Casimir inequalities for a spin-(2, ½) Heisenberg strip with two sites, one triangle and one square per cell

Each cell n ∈ ℤ has spins aₙ and bₙ of lengths 2 and ½ (ħ = 1), and

H = Σₙ [aₙ·bₙ + bₙ·aₙ₊₂ + aₙ·aₙ₊₁ + bₙ·bₙ₊₂].

Bound the ground-state energy per cell, e, in exact rationals by adding angular momenta.

Bounds and percentage ranges are rounded outwards (lower ends down, upper ends up), but a fraction's decimal after ≈ is rounded to the nearest. The gap and percentages come from the printed bounds.

Averaged over n, let x = ⟨aₙ·bₙ + bₙ·aₙ₊₂⟩/2, y = ⟨aₙ·aₙ₊₁⟩ and z = ⟨bₙ·bₙ₊₂⟩, so that e = 2x + y + z. A block here is two groups of spins, with one coupling inside each and one between them. The pairs in a group of total length A add up to [A(A + 1) − Σs(s + 1)]/2, and groups of lengths A ≥ B have a scalar product in [−B(A + 1), AB]. A block's lowest level, averaged over its images under the lattice's symmetries, is a linear inequality on the means, and a linear program combines these.

Single bonds give x ≥ −3/2, y ≥ −6 and z ≥ −3/4, so e ≥ −3 − 6 − 3/4 = −39/4 = −9.75.

Blocks of three spins:
- b₁·(a₁ + a₃) ≥ −½×(4 + 1), so x ≥ −5/4 (the last optimum had −3/2).
- With b₁ + b₃ of length 0 or 1, a₃·(b₁ + b₃) + 3 b₁·b₃ is at least 0 − 9/4 = −9/4 or −3 + 3/4 = −9/4, so 2x + 3z ≥ −9/4 (was −21/4).
- a₂·(a₁ + a₃) ≥ −2×(4 + 1), so y ≥ −5 (was −6).
Then e = (4/3)x + (1/3)(2x + 3z) + y ≥ −5/3 − 3/4 − 5 = −89/12 ≈ −7.4167. An optimal point is x = −5/4, y = −5, z = 1/12.

Blocks of four spins:
- a₂·(a₁ + b₂ + a₃) ≥ −2×(9/2 + 1), so x + 2y ≥ −11 (was −45/4).
Then e = (5/6)x + (1/2)(x + 2y) + (1/3)(2x + 3z) ≥ −25/24 − 11/2 − 3/4 = −175/24 ≈ −7.2917. An optimal point is x = −5/4, y = −39/8, z = 1/12.

Blocks of five spins:
- a₃·(b₁ + a₂ + b₃ + a₄) ≥ −2×(5 + 1), so x + y ≥ −6 (was −49/8).
Then e = (1/3)x + (x + y) + (1/3)(2x + 3z) ≥ −5/12 − 6 − 3/4 = −43/6 ≈ −7.1667. An optimal point is x = −5/4, y = −19/4, z = 1/12. Such blocks of six gain nothing in x, y and z alone.

Bring in the uncoupled p = ⟨bₙ·aₙ₊₁⟩, q = ⟨aₙ·bₙ₊₁ + bₙ·aₙ₊₃⟩/2 and r = ⟨aₙ·aₙ₊₂⟩, which must cancel in the end:
- With b₁ + a₂ + b₃ + a₄ of length 0, 1, 2, 3, 4 or 5, 5 a₃·(b₁ + a₂ + b₃ + a₄) + 2 (b₁·a₂ + b₁·b₃ + b₁·a₄ + a₂·b₃ + a₂·a₄ + b₃·a₄) is at least −27/2, −53/2, −75/2, −83/2, −87/2 or −87/2, so 5x + 5y + z + 2p + 2q + r ≥ −87/4.
- With b₁ + b₃ of length 0 or 1, −a₂·(b₁ + b₃) + 2 b₁·b₃ is at least 0 − 3/2 = −3/2 or −2 + 1/2 = −3/2, so 2z − p − q ≥ −3/2.
- a₁·a₃ ≤ 2×2, so r ≤ 4.
Then e = x + (1/5)(5x + 5y + z + 2p + 2q + r) + (2/5)(2z − p − q) − (1/5)r ≥ −5/4 − 87/20 − 3/5 − 4/5 = −7. An optimal point is x = −5/4, y = −23/5, z = 1/10, p = 13/15, q = 5/6, r = 4.

All two-group blocks of up to six among nine consecutive spins (ordered a₁, b₁, a₂, …), with 13 unknowns, stay at −7. The uncoupled p, q and r were picked with hindsight, by trying subsets of the means in this program's certificate.

From above, take products of blocks in which two groups at full length are coupled to their least total spin. The projection theorem gives the moments, and a bond between blocks has their product. Periods of 1, 2, 3 and 4 cells were searched.
- Single spins, repeated every two cells: point a₁, b₂ up and b₁, a₂ down. Then x = −1, y = −4 and z = 1/4, so e ≤ −23/4 = −5.75.
- Pairs: nothing lower was found.
- Up to four spins, repeated every four cells: couple a₂ + a₄ (spin 4) with b₂ to total spin 7/2, pointing down, so that, for example, ⟨a₂·b₂⟩ = −5/4, ⟨aᶻ₂⟩ = −35/18 and ⟨bᶻ₂⟩ = 7/18; likewise a₃ + a₅ with b₃, pointing up; point b₄ up and b₁ down. Then x = (−4×35/36 − 4×5/4)/8 = −10/9, y = −1225/324 and z = 7/36, so e ≤ −941/162 ≈ −5.8086.

Numerically, weighted clusters of 8 spins certify e ≥ −6.977 (0.6 s for the best cluster tried), and a matrix-product state of bond dimension 32 certifies e ≤ −6.703 (2 s). The gap between the rational bounds −7 and −941/162 is 1.19, about 18% of |e| ≈ 6.703. By the numerical bounds, the rational lower bound's own error is 1 to 25% of that gap.

The matrix-product state has x = −1.184, y = −4.553, z = 0.218, p = 0.986, q = 0.870 and r = 3.522 (uncertified). Its excess over −7, which includes its own error, is the sum of each inequality's slack times its multiplier:

inequality | slack | multiplier | product
x ≥ −5/4 | 0.066 | 1 | 0.066
5x + 5y + z + 2p + 2q + r ≥ −87/4 | 0.517 | 1/5 | 0.103
2z − p − q ≥ −3/2 | 0.080 | 2/5 | 0.032
r ≤ 4 | 0.478 | 1/5 | 0.096

These products, from the rounded means, add up to 0.297.

With coupling J on the z bonds, e = 2x + y + Jz. Keep to coupled pairs. Other blocks then matter too:
- b₃·(b₁ + b₅) ≥ −½×(1 + 1), so z ≥ −1/2.

J | optimal x, y, z | e ≥
0 to 3/2 | −5/4, −19/4, 1/12 | −29/4 + (1/12)J
3/2 to 3 | −1, −5, −1/12 | −7 − (1/12)J
3 to 4 | −3/8, −5, −1/2 | −23/4 − (1/2)J